Completing the square for LiHeH⁵⁺ as a bent triatomic

Nuclei 1–3, of charges 3, 2, 1, are fixed in the xy plane with R₁₂ = 1, R₂₃ = 1.5 and an angle of 45° at 2, which the x axis bisects. An electron in ℝ³, at distances r₁, r₂, r₃ from them, has H = −½Δ − 3/r₁ − 2/r₂ − 1/r₃ in atomic units. We bound its ground energy E from below by an inequality that holds point by point.

Bounds are rounded outwards (lower ones down, upper ones up). Gaps, and the percentages of them closed, come from the printed numbers.

For any real vector field F, ‖∇ψ + Fψ‖² ≥ 0 shows that E is at least the infimum of W = V + ½div F − ½|F|², V being H's potential. With unit vectors uᵢ pointing away from the nuclei, div uᵢ = 2/rᵢ. So F = 3u₁ + 2u₂ + u₃ cancels V exactly, but reaches |F| = 6 far away and proves only E ≥ −18.

The point group is Cs, and no two sites are equivalent. The distances are
site | to 1 | to 2 | to 3
1 | 0 | 1 | 1.06
2 | 1 | 0 | 1.5
3 | 1.06 | 1.5 | 0

Keep those cusps but let F = Σ fᵢuᵢ weaken with tᵢ = rᵢ/(rᵢ + 1). Then V + ½div F = Σ [(fᵢ − Zᵢ)/rᵢ + ½uᵢ·∇fᵢ], Zᵢ being the charges. Tuning the coefficients, and then searching among round ones nearby, gives
f₁ = 3 − 4.5t₁ − 2t₁² + 7.5t₁t₂ + 2.5t₁t₃,
f₂ = 2 − 2t₂ − 3.5t₂² + t₂t₁ + t₂t₃,
f₃ = 1 − t₃ − 1.5t₃² + 0.5t₃t₂.
Far away every t is 1, so Σ fᵢ = 6.5 + (−1.5) + (−1) = 4 and W = −8. At some nearer points, in floating point, with W from the two rounded columns before it:
point | all tᵢ | all fᵢ | V + ½div F | ½F² | W
centroid | 0.32 0.44 0.44 | 2.76 0.80 0.36 | −4.459 | 3.057 | −7.516
midway 1–2 | 0.33 0.33 0.55 | 2.57 1.24 0.10 | −5.239 | 0.949 | −6.188
midway 1–3 | 0.35 0.54 0.35 | 2.90 0.29 0.57 | −3.675 | 3.100 | −6.775
midway 2–3 | 0.41 0.43 0.43 | 2.57 0.86 0.39 | −4.363 | 3.481 | −7.844
1 beyond 1, seen from the centroid | 0.50 0.65 0.66 | 3.49 −0.01 −0.09 | −1.278 | 5.797 | −7.075
At a nucleus W stays finite, but can depend on the direction of approach: −7.04 ± 1.08 at 1, −7.30 ± 0.35 at 2 and −6.68 ± 1.52 at 3. The lowest value that a search finds is −8.302, at the distances 1.2, 1.6, 0.16 from the nuclei. Points prove nothing between them, so interval arithmetic covers space, up to symmetry, with about 50000 boxes, and proves W ≥ −8.31 in all of them and beyond. Hence E ≥ −8.31.

W is concave in the coefficients, so tuning them is a convex problem. The proved floors below come from unrounded coefficients, tuned with a penalty on their size and a margin far away to spare boxes; the last column is the optimum without those, on sample points and uncertified. If ten million boxes give no proof, the penalty is raised, and the table counts only the last try. Gaps are measured from the top of −7.587 ≤ E ≤ −7.564, which 13 Sturmian shells give in 1.9 s.
terms in fᵢ | coefficients | E ≥ | gap/(−E) | boxes | time | optimum
tᵢ | 3 | −13.1 | 73% | 2000 | 0.2 s | −13.0
up to tᵢ² | 6 | −10.5 | 39% | 6000 | 0.2 s | −10.3
up to tᵢ⁴ | 12 | −8.61 | 14% | 90000 | 0.4 s | −8.58
up to tᵢ², tᵢtⱼ | 12 | −8.22 | 8.7% | 40000 | 0.9 s | −8.18
up to tᵢ³, tᵢtⱼ | 15 | −7.99 | 5.6% | 70000 | 0.9 s | −7.96
up to tᵢ⁴, tᵢtⱼ, tᵢ²tⱼ, tᵢtⱼ² | 30 | −7.642 | 1.0% | 2000000 | 3.7 s | −7.640

From the optimum −10.3, two more powers of tᵢ close 63% of the gap, and the products tᵢtⱼ instead close 77%. Leaving out one product lowers the optimum −8.18 to −8.80 for t₁t₂ (1 apart), but widens the fourth row's optimal gap by under a fifth for t₁t₃ (1.06 apart) or t₂t₃ (1.5 apart).